Ground-state conditions that use the Hamiltonian: 7 electrons in 7 orbitals of the radical anion of 1,4-cyclohexadiene with its C5–H12 bond stretched to 1.95 Å

C₆H₈⁻, the radical anion of 1,4-cyclohexadiene (SMILES C1=CCC=CC1, with its heavy atoms numbered from the left), with its C5–H12 bond stretched from 1.09 to 1.95 Å. Bond lengths in Å: C4–C5 1.38; C5–C6 1.50. We keep 7 electrons in 7 localized ROHF/6-31G orbitals of the doublet, and freeze the other 38. Filled in the mean field: 1 = σ(C5–C6), 2 = σ(C5–H12), 3 = π(C4–C5). Half filled: 4 = σ*(C5–H12). Empty: 5 = π*(C4–C5), 6 = σ*(C5–C6), 7 = outer σ(C5–H12). Outer orbitals lie beyond the valence shells.

H = Σ h_pq E_pq + ½ Σ (pq|rs)(E_pq E_rs − δ_qr E_ps), where E_pq = a_p†a_q + b_p†b_q, and a and b annihilate up and down electrons. Our bounds are for this finite model, defined by these rounded integrals, with h_pq = h_qp, (pq|rs) = (qp|rs) = (rs|pq) and all others zero. Repulsion integrals under 15 were replaced by their mean field. All energies are in millihartree.
h11 = −2822, h22 = −2372, h33 = −2075, h44 = −1793, h55 = −2082, h66 = −1939, h77 = −1257, h12 = −146, h13 = −14, h14 = −32, h16 = −321, h17 = 15, h23 = −3, h24 = −362, h25 = 8, h26 = −60, h27 = 261, h34 = 7, h35 = 377, h46 = −59, h47 = 206, h56 = −3, h57 = −17, h67 = 3
(11|11) = 677, (11|22) = 361, (11|33) = 324, (11|44) = 277, (11|55) = 413, (11|66) = 623, (11|77) = 347, (22|22) = 511, (22|33) = 310, (22|44) = 417, (22|55) = 393, (22|66) = 388, (22|77) = 463, (33|33) = 447, (33|44) = 245, (33|55) = 441, (33|66) = 341, (33|77) = 298, (44|44) = 442, (44|55) = 295, (44|66) = 292, (44|77) = 399, (55|55) = 508, (55|66) = 439, (55|77) = 372, (66|66) = 628, (66|77) = 374, (77|77) = 452
(12|12) = 17, (15|15) = 23, (16|16) = 148, (23|23) = 15, (24|24) = 125, (25|25) = 34, (26|26) = 22, (27|27) = 67, (35|35) = 125, (45|45) = 17, (47|47) = 67, (56|56) = 25
(11|12) = 29, (11|14) = −21, (11|17) = −15, (11|24) = 99, (11|26) = 30, (11|27) = −53, (11|35) = −97, (11|46) = 27, (11|47) = −50, (22|12) = 20, (22|14) = 23, (22|16) = 81, (22|24) = 62, (22|27) = −68, (22|35) = −92, (22|47) = −32, (33|16) = 63, (33|24) = 73, (33|27) = −33, (33|35) = 35, (33|47) = −34, (44|14) = 26, (44|16) = 47, (44|24) = −45, (44|27) = −60, (44|35) = −55, (44|45) = −20, (44|47) = 34, (55|12) = 19, (55|16) = 97, (55|24) = 108, (55|27) = −66, (55|35) = −41, (55|47) = −60, (66|12) = 24, (66|14) = −19, (66|16) = 23, (66|24) = 113, (66|26) = 18, (66|27) = −70, (66|35) = −103, (66|46) = 17, (66|47) = −64, (66|67) = 19, (77|12) = 16, (77|14) = 20, (77|16) = 73, (77|24) = 43, (77|27) = −67, (77|35) = −81, (77|47) = −17
(12|24) = 18, (12|26) = 15, (12|35) = −15, (15|25) = 16, (15|56) = 22, (16|24) = 37, (16|27) = −35, (16|35) = −36, (16|46) = −15, (16|47) = −30, (23|25) = −20, (24|27) = −27, (24|35) = −37, (24|45) = 15, (24|47) = −77, (25|45) = 20, (26|46) = 15, (27|35) = 28, (27|47) = 19, (35|47) = 25

We want to raise a lower bound on the energy E of the lowest doublet by using that it is an eigenstate, and not just any state. The variational 2-RDM (two-electron reduced density matrix) lower bound, or bootstrap, is a semidefinite program. Its unknowns are the one- and two-body moments (expectation values), and it minimizes ⟨H⟩ under conditions that the true state meets. The moments that it finds, the minimizer, need not be those of any state. They can be taken real, and averaged over spin rotations. For an open shell, averaging over rotations makes the program smaller but the bound weaker. They obey the sum rules ⟨N⟩ = 7, ⟨E_pq N⟩ = 7⟨E_pq⟩ and ⟨S²⟩ = ¾. The usual conditions are ⟨O†O⟩ ≥ 0 for every O that removes two electrons (the P condition), adds two (Q) or moves one (G), and each splits into a singlet and a triplet block by the spin of O. We first tried the removal and attachment conditions below on top of P, Q and G, with thresholds just under the exact ones, but together they closed under 1% of the gap. So, to give them more to do, we start with P and Q alone. At each step we try further conditions, going on to larger ones, up to a limit, if none gains much. We shortlist them by their results, and from that list keep the cheapest that gains at least two thirds as much as the best.

For orbital 1, say, n1 = E11, m1 = 2 − n1, q1 = n1 − 1, S1 is its spin, and s1 and d1 project on single and double occupation. A configuration lists the number of electrons in each orbital. The upper bound comes from a trial state, here the lowest doublet eigenvector, at −9083.967. Its main configurations, with their weights rounded down, are 2221000 94.3%, 2201200 2.5%, 2121001 0.59%, 0221020 0.51%, 2112100 0.31%, 2121100 0.27%. Numbers are computed in floating point unless they are called proved. Proved bounds are rounded outwards. Unproved energies and gains can be off by 1 in their last digit, as we round them so that they add up. Working uses the printed numbers, an expectation value given without working uses the unrounded moments, and a 0 may be a small number rounded.

If O takes the state into sectors whose energies are all at least E + Δ, then ⟨O†[H, O]⟩ ≥ Δ⟨O†O⟩. With O a combination of single annihilators (removal) or creators (attachment), this is a matrix condition on the two-body moments, as in the extended Koopmans theorem.

We need proved thresholds Δ. The trial state proves E ≤ −9083.966, and P, Q and G prove these bounds on the neighbouring sectors, all rounded outwards.
Removing an electron gives a singlet, at least −9121.856, or a triplet, at least −9039.612. So removal energies are at least −9121.856 − (−9083.966) ≥ −38.
Adding an electron gives a singlet, at least −8693.164, or a triplet, at least −8619.539. So attachment energies are at least −8693.164 − (−9083.966) ≥ 390.

Step 1. P and Q give −9263.123, which leaves a gap of 179.156. We show a few of the moments, rounded, in units of 10⁻³. We mostly pick ones that differ a lot from the trial state's, or that a test below depends on.
moment | meaning | trial state | minimizer
n7 | electrons in outer σ(C5–H12) | 11 | 70
m1m2 | holes in σ(C5–C6) times holes in σ(C5–H12) | 2 | 214
m2m3 | holes in σ(C5–H12) times holes in π(C4–C5) | 5 | 224
n6n7 | electrons in σ*(C5–C6) times electrons in outer σ(C5–H12) | 1 | 188
E53² | a pair from π(C4–C5) to π*(C4–C5) | −314 | −601
E42E53 | electrons from σ(C5–H12) to σ*(C5–H12) and from π(C4–C5) to π*(C4–C5) | 78 | 564
E61E53 | electrons from σ(C5–C6) to σ*(C5–C6) and from π(C4–C5) to π*(C4–C5) | 63 | 659
Against the trial state, the minimizer changes the terms of H that move no electrons by +188.59. Among the others, it saves most on moving two electrons from σ(C5–C6) and π(C4–C5) to π*(C4–C5) and σ*(C5–C6) (−42.90), then a pair from σ(C5–C6) to σ*(C5–C6) (−37.77), then two electrons from σ(C5–C6) and σ(C5–H12) to σ*(C5–H12) and σ*(C5–C6) (−37.37).

The largest Δ at which each condition holds in the trial state is 33 for removal and 422 for attachment, and in the minimizer −257 and 415. That leaves out the eigenvectors of the right-hand side's matrix with eigenvalues under 0.0001.

At each step we search separately for broken removal and attachment inequalities, and reserve up to two numbered tests for them in this step, and up to one in each later step, even if other kinds of test promise more. To find the other numbered tests, we scan thousands of simple inequalities at the minimizer, and pick a few that it breaks, favouring short ones with a large estimated gain.

(1) This tests the energy of removing an electron from σ(C5–H12), σ*(C5–H12) and outer σ(C5–H12), with O = b2 + 2 b4 + 5 b7. We write out the commutator's largest terms, with the moments as plain numbers, and add the others last.
⟨O†[H, O]⟩ = ⟨−16858.5 n7 + 1009 s4 − 822 − 4180 n6n7 + 5355.75 m2n7 − 4185 n5n7 + 3955 m1n7 + …⟩ = −16858.5(0.0701) + 1009(0.9637) − 822 − 4180(0.188) + 5355.75(0.1367) − 4185(0.1299) + 3955(0.1358) + 478.75 ≈ −612.91
⟨O†O⟩ = ⟨3 − ½ m2 + 2 q4 + (25/2) n7 + 2 E42 + 5 E72 + 10 E74⟩ = 3.2285
With Δ = −38, ⟨O†[H, O]⟩ − Δ⟨O†O⟩ = −612.91 + 38(3.2285) ≈ −490.23, which is impossible. The trial state gives 269.16. Mixing in 490.23/759.39 ≈ 65% of the trial state would repair it, so alone it can close at most that much of the gap.

Erdahl's T2 condition is ⟨O†O + OO†⟩ ≥ 0 for any sum O of products of a creator followed by two annihilators. The three-body terms cancel.
(2) This tests the amplitude for moving a pair from π(C4–C5) to π*(C4–C5) with the T2 operators u = E24a1, v = E35a1 and w = E53a1, writing (u,v) for ⟨u†v + vu†⟩.
(u,u) = ⟨½ m1 + ½ m2 − ½ m1m2 − ½ m1q4 + ½ m2q4 − 2 S2·S4⟩ = ½(98) + ½(116) − ½(214) − ½(5) + ½(51) − 2(−21) = 65
(v,v) = ⟨m1 − ½ m1m3 − ½ m1n5 + ½ m3n5 − 2 S3·S5⟩ = 98 − ½(125) − ½(190) + ½(268) − 2(−11) = 96.5
(w,w) = ⟨2 − m1 − m3 − n5 + ½ m1m3 + ½ m1n5 + ½ m3n5 − 2 S3·S5⟩ = 2000 − 98 − 144 − 160 + ½(125) + ½(190) + ½(268) − 2(−11) = 1911.5
(u,v) = ⟨E53E24⟩ = 7
(u,w) = ⟨E42E53⟩ = 564
(v,w) = ⟨E53²⟩ = −601
For O = 2u − 2v − w, (O,O) = 4(65) + 4(96.5) + 1911.5 − 8(7) − 4(564) + 4(−601) = −2158.5, which is impossible. The trial state gives 885. So alone it can close at most 2158.5/3043.5 ≈ 71% of the gap.

T1 is like T2, but for products of three annihilators. Braces limit O to some orbitals. Doublet or quartet limits O to that spin.
A condition's cost is its number of Lagrange multipliers: one for an equation or inequality, and r(r + 1)/2 for each spin block with r rows, which makes 3724 for P, Q and G. Its least eigenvalue is that of its matrix at the current minimizer, in the moments' units, with a row for each distinct product of operators. Its gain is the rise in the bound when we add it and solve again.
To search for good orbitals for a type of condition, we estimate the gains of many choices, solve with up to three of the most promising, and list the best. Other candidates may just take the orbitals of a numbered test. In all we solve with 10 conditions, and list 8.
condition | cost | least eigenvalue | gain
(2) alone | 1 | – | 17.132
(1) alone | 1 | – | 5.166
(2) with any coefficients | 6 | −241 | 17.925
removal energies ≥ −38 | 28 | – | 6.145
attachment energies ≥ 390 | 28 | – | 0.000
quartet T1 on {2,3,4,5,7} | 55 | −46 | 15.816
triplet G | 1225 | −39 | 11.850
singlet G | 1225 | −641 | 162.912
We keep singlet G, and the gap falls to 16.244.

Step 2.
moment | meaning | trial state | minimizer
d7 | outer σ(C5–H12) doubly occupied | 1 | 6
n5 | electrons in π*(C4–C5) | 67 | 92
S4·S5 | spin correlation of σ*(C5–H12) and π*(C4–C5) | −2 | 16
S4·S7 | spin correlation of σ*(C5–H12) and outer σ(C5–H12) | −4 | −11
E72 | an electron from σ(C5–H12) to outer σ(C5–H12) | 11 | 14

(3) An odd number of electrons in σ*(C5–H12) leaves a net spin. With Y = q4 and T = S4 + 2 S7, Y + 2Tz is odd, so its square is at least 1, and averaging over rotations gives 3Y² + 4T² ≥ 3.
⟨Y²⟩ = ⟨1 − s4⟩ = 1000 − 992 = 8
⟨T²⟩ = ⟨¾ s4 + 3 s7 + 4 S4·S7⟩ = ¾(992) + 3(1) + 4(−11) = 703
⟨3Y² + 4T² − 3⟩ = 3(8) + 4(703) − 3000 = −164, which is impossible. The trial state gives 42. So alone it can close at most 164/206 ≈ 80% of the gap.

(4) The spin of outer σ(C5–H12) can't pair fully with σ(C5–H12) and σ*(C5–H12) at once. They have spin j ≤ 1, and its product with a spin ½ is at least −(j + 1)/2. So S7·(S2 + S4) ≥ −s7.
⟨s7 + S2·S7 + S4·S7⟩ = 1 + (−3) + (−11) = −13, which is impossible. The trial state gives 5.2. So alone it can close at most 13/18.2 ≈ 71% of the gap.

We can ask that a few orbitals have a positive reduced density matrix, with only the electron numbers and spins that the other orbitals can complete. Its higher moments are new unknowns, shared with any other condition on those orbitals. The stability condition is ⟨[O†, [H, O]]⟩ ≥ 0 for every combination O of the E_pq, which keeps N and S and so can't lower the energy. A density matrix has a row for each allowed state. Higher moments are chosen to make the least eigenvalue as large as possible, even where kept conditions share them.
We solve with 11 conditions, and list 9.
condition | cost | least eigenvalue | gain
(3) alone | 1 | – | 1.500
(4) alone | 1 | – | 1.177
removal energies ≥ −38 | 28 | – | 0.000
attachment energies ≥ 390 | 28 | – | 0.000
(3) for every choice of orbitals | 42 | – | 3.066
quartet T1 on {2,3,4,5,7} | 55 | −3.5 | 1.327
density matrix of {2,4,7} | 105 | −0.72 | 5.183
stability condition | 1225 | – | 0.000
triplet G | 1225 | −11 | 6.033
The last addition has cut the gain of removal energies ≥ −38 from 6.145 to 0.000. We keep the density matrix of {2,4,7}, and the gap falls to 11.061.

Step 3. The unit is now 10⁻⁴.
moment | meaning | trial state | minimizer
d6 | σ*(C5–C6) doubly occupied | 59 | 114
S1·S6 | spin correlation of σ(C5–C6) and σ*(C5–C6) | −21 | −83
S3·S4 | spin correlation of π(C4–C5) and σ*(C5–H12) | −2 | 75
S4·S5 | spin correlation of σ*(C5–H12) and π*(C4–C5) | −16 | 92
E61² | a pair from σ(C5–C6) to σ*(C5–C6) | −1472 | −1872

(5) W = 2 S1·S6 + S5·S6 vanishes unless σ*(C5–C6) has an unpaired electron. If only orbital 1 has one too, W ≥ −3/2, and if only 5 has, W ≥ −¾. If both have, W is ¾ in the quartet and −¾ ± ½√3 in the doublets. So, rounding down, W ≥ −(13/8) s6.
⟨(13/8) s6 + 2 S1·S6 + S5·S6⟩ = (13/8)(−92) + 2(−83) + (−7) = −322.5, which is impossible. The trial state gives 5.5.

(6) Let T = S1 + S5 + S6, the spin of σ(C5–C6), π*(C4–C5) and σ*(C5–C6), and X = s5 − s1 − s6. If just 5 is singly occupied, X = 1 and a spin is left over, so T² ≥ ¾. Otherwise X ≤ 0. So T² ≥ ¾X.
⟨T² − ¾X⟩ = ⟨(3/2) s1 + (3/2) s6 + 2 S1·S5 + 2 S1·S6 + 2 S5·S6⟩ = (3/2)(−61) + (3/2)(−92) + 2(1) + 2(−83) + 2(−7) = −407.5, which is impossible. The trial state gives 52.

We solve with 9 conditions, and list 7.
condition | cost | least eigenvalue | gain
(5) alone | 1 | – | 1.399
attachment energies ≥ 390 | 28 | – | 0.000
removal energies ≥ −38 | 28 | – | 0.000
quartet T1 on {1,2,3,5,6} | 55 | −50 | 1.017
(6) for every choice of orbitals | 105 | – | 1.322
density matrix of {1,5,6} | 105 | −12 | 3.023
triplet G | 1225 | −126 | 4.293
We keep the density matrix of {1,5,6}, and the gap falls to 8.038.

Step 4.
moment | meaning | trial state | minimizer
d5 | π*(C4–C5) doubly occupied | 282 | 402
m3 | holes in π(C4–C5) | 594 | 733
S4·S5 | spin correlation of σ*(C5–H12) and π*(C4–C5) | −16 | 54
E53² | a pair from π(C4–C5) to π*(C4–C5) | −3143 | −3394
E51E52 | electrons from σ(C5–C6) to π*(C4–C5) and from σ(C5–H12) to π*(C4–C5) | −184 | −967
Against the trial state, the minimizer changes the terms of H that move no electrons by +11.95. Among the others, it saves most on moving a pair from π(C4–C5) to π*(C4–C5) (−3.14), then two electrons from σ(C5–C6) and σ(C5–H12) to π*(C4–C5) (−2.51), then a pair from σ(C5–H12) to outer σ(C5–H12) (−1.50).

(7) The spin of σ*(C5–H12) can couple to π*(C4–C5) only while that holds one electron, and S4·S5 is −¾ in a singlet and ¼ in a triplet. So S4·S5 ≤ ¼ s5.
⟨¼ s5 − S4·S5⟩ = ¼(3) − 54 ≈ −53, which is impossible. The trial state gives 43.

(8) This tests the amplitude for moving an electron from σ(C5–H12) to σ*(C5–H12) with the T2 operators u = E54a5, v = E52a5, w = n5a4 and x = n5a2.
(u,u) = ⟨n5 − d5 − 2 S4·S5⟩ = 297
(v,v) = ⟨n5 − d5 − 2 S2·S5⟩ = 420
(w,w) = ⟨n5 + 2 d5⟩ = 1611
(x,x) = ⟨n5 + 2 d5⟩ = 1611
(u,v) = ⟨½ E42n5 + E52E45⟩ = −139
(u,w) = ⟨−½ n5 − d5⟩ = −806
(u,x) = 0
(v,w) = 0
(v,x) = ⟨−½ n5 − d5⟩ = −806
(w,x) = 0
For O = 6u + 4v + 3w + 2x, (O,O) = 36(297) + 16(420) + 9(1611) + 4(1611) + 48(−139) + 36(−806) + 24(0) + 24(0) + 16(−806) + 12(0) = −10229, which is impossible. The trial state gives 4232.

T2′ extends T2 by letting each of its two squares add its own single annihilators, on any of the same orbitals, to O. Three sets in braces give the orbitals for each of O's three factors.
We solve with 26 conditions, and list 12. From a long list like this one we also drop some at random, but never the best of all.
condition | cost | least eigenvalue | gain
(8) with any coefficients | 10 | −160 | 0.372
T2 on {5}†{5}{2,4} | 13 | −131 | 0.380
density matrix of {4,5} | 15 | −41 | 0.303
removal energies ≥ −38 | 28 | – | 0.000
attachment energies ≥ 390 | 28 | – | 0.000
quartet T1 on {2,3,4,5,7} | 55 | −39 | 0.597
T1 on {2,3,4,5} | 220 | −161 | 1.702
T2′ on {2,5}†{2,4}{4,5} | 231 | −223 | 1.042
density matrices of {1,2,6}, {2,4,5} and {3,4,5} | 315 | −19 | 2.832
T2 on {2,4,5}†{3,4}{2,4,5} | 681 | −227 | 1.952
T1 on {3,4,5}{1,2,4,5}{2,3,4,5} | 685 | −171 | 2.356
triplet G | 1225 | −83 | 1.667
We keep the density matrices of {1,2,6}, {2,4,5} and {3,4,5}, and the gap falls to 5.206.

Step 5.
moment | meaning | trial state | minimizer
m2m3 | holes in σ(C5–H12) times holes in π(C4–C5) | 55 | 174
S1·S4 | spin correlation of σ(C5–C6) and σ*(C5–H12) | 0 | −30
S4·S6 | spin correlation of σ*(C5–H12) and σ*(C5–C6) | 0 | −23
E72 | an electron from σ(C5–H12) to outer σ(C5–H12) | 112 | 114
E72² | a pair from σ(C5–H12) to outer σ(C5–H12) | −644 | −843

(9) An odd number of electrons in σ*(C5–H12) leaves a net spin. With Y = q4 and T = 2 S1 + S4 + 2 S6, Y + 2Tz is odd, so 3Y² + 4T² ≥ 3.
⟨Y²⟩ = ⟨1 − s4⟩ = 10000 − 9874 = 126
⟨T²⟩ = ⟨3 s1 + ¾ s4 + 3 s6 + 4 S1·S4 + 8 S1·S6 + 4 S4·S6⟩ = 3(40) + ¾(9874) + 3(33) + 4(−30) + 8(−23) + 4(−23) = 7228.5
⟨3Y² + 4T² − 3⟩ = 3(126) + 4(7228.5) − 30000 = −708, which is impossible. The trial state gives 72.

We solve with 21 conditions, and list 12.
condition | cost | least eigenvalue | gain
(9) alone | 1 | – | 0.046
attachment energies ≥ 390 | 28 | – | 0.000
removal energies ≥ −38 | 28 | – | 0.000
density matrix of {1,4,6} | 105 | −1.9 | 0.316
density matrices of {1,3,6}, {1,4,6} and {2,3,5} | 315 | −2.1 | 0.546
T1 on {3,4,5}{1,2,4,5}{2,3,4,5} | 685 | −65 | 0.690
T1 on {2,3,4,5,7} | 875 | −66 | 0.979
T2 on {2,3,4,5,6}†{1,5}{4,6} | 1030 | −34 | 0.333
triplet G | 1225 | −49 | 0.585
density matrices of {2,3,4,5} and {2,4,5,7} | 1886 | −1.8 | 1.830
T1 on {1,2,3,4,5,7} | 2695 | −75 | 1.785
T2′ on {1,2,3,4,5}†{3,5}{1,2,3,4} | 4285 | −87 | 1.243
We keep the density matrices of {2,3,4,5} and {2,4,5,7}, and the gap falls to 3.376.

How much does the threshold matter? The least removal energy, from the sectors' lowest eigenvalues, is −31.2. We impose the removal condition with several thresholds, valid or not.
Δ | bound at the start | with our other additions
−238 | −9263.077 | −9087.343
−38 | −9256.978 | −9087.343
38 | −9251.444 | −9087.307
83 | −9246.441 | −9074.367
133 | −9224.849 | over 100 above the trial state
From Δ = 83 on, a result lies above the trial state's −9083.967. So a threshold that is only guessed can give a false bound.

Our five additions cost 3636. Leaving out each addition in turn would lose 83.897, 0.000, 0.972, 0.755 and 1.830. So the density matrix of {2,4,7} could now be dropped. For comparison, P, Q and G leave 10.211 alone, or 0.263 with all of T2′.

For the member of the multiplet with Sz = S, which S₊ annihilates, instead of the average over rotations, P, Q and G alone would cost 10675 and leave an energy gap of 4.407.

For the conditions that we kept, the Lagrange multipliers write H as a constant plus terms with nonnegative expectation values (a sum-of-squares certificate, too long to print). Rounding them and the trial state, checking in exact arithmetic and rounding the result outwards proves −9087.344 ≤ E ≤ −9083.966.
Evaluating the certificate in the trial state shows where the remaining gap is, rounded so as to add up: 0.679 in P, 0.640 in Q, 1.363 in singlet G, 0.063 in the density matrix of {1,5,6}, 0.272 in the density matrices of {1,2,6}, {2,4,5} and {3,4,5} and 0.359 in the density matrices of {2,3,4,5} and {2,4,5,7}. The other condition has under 0.001.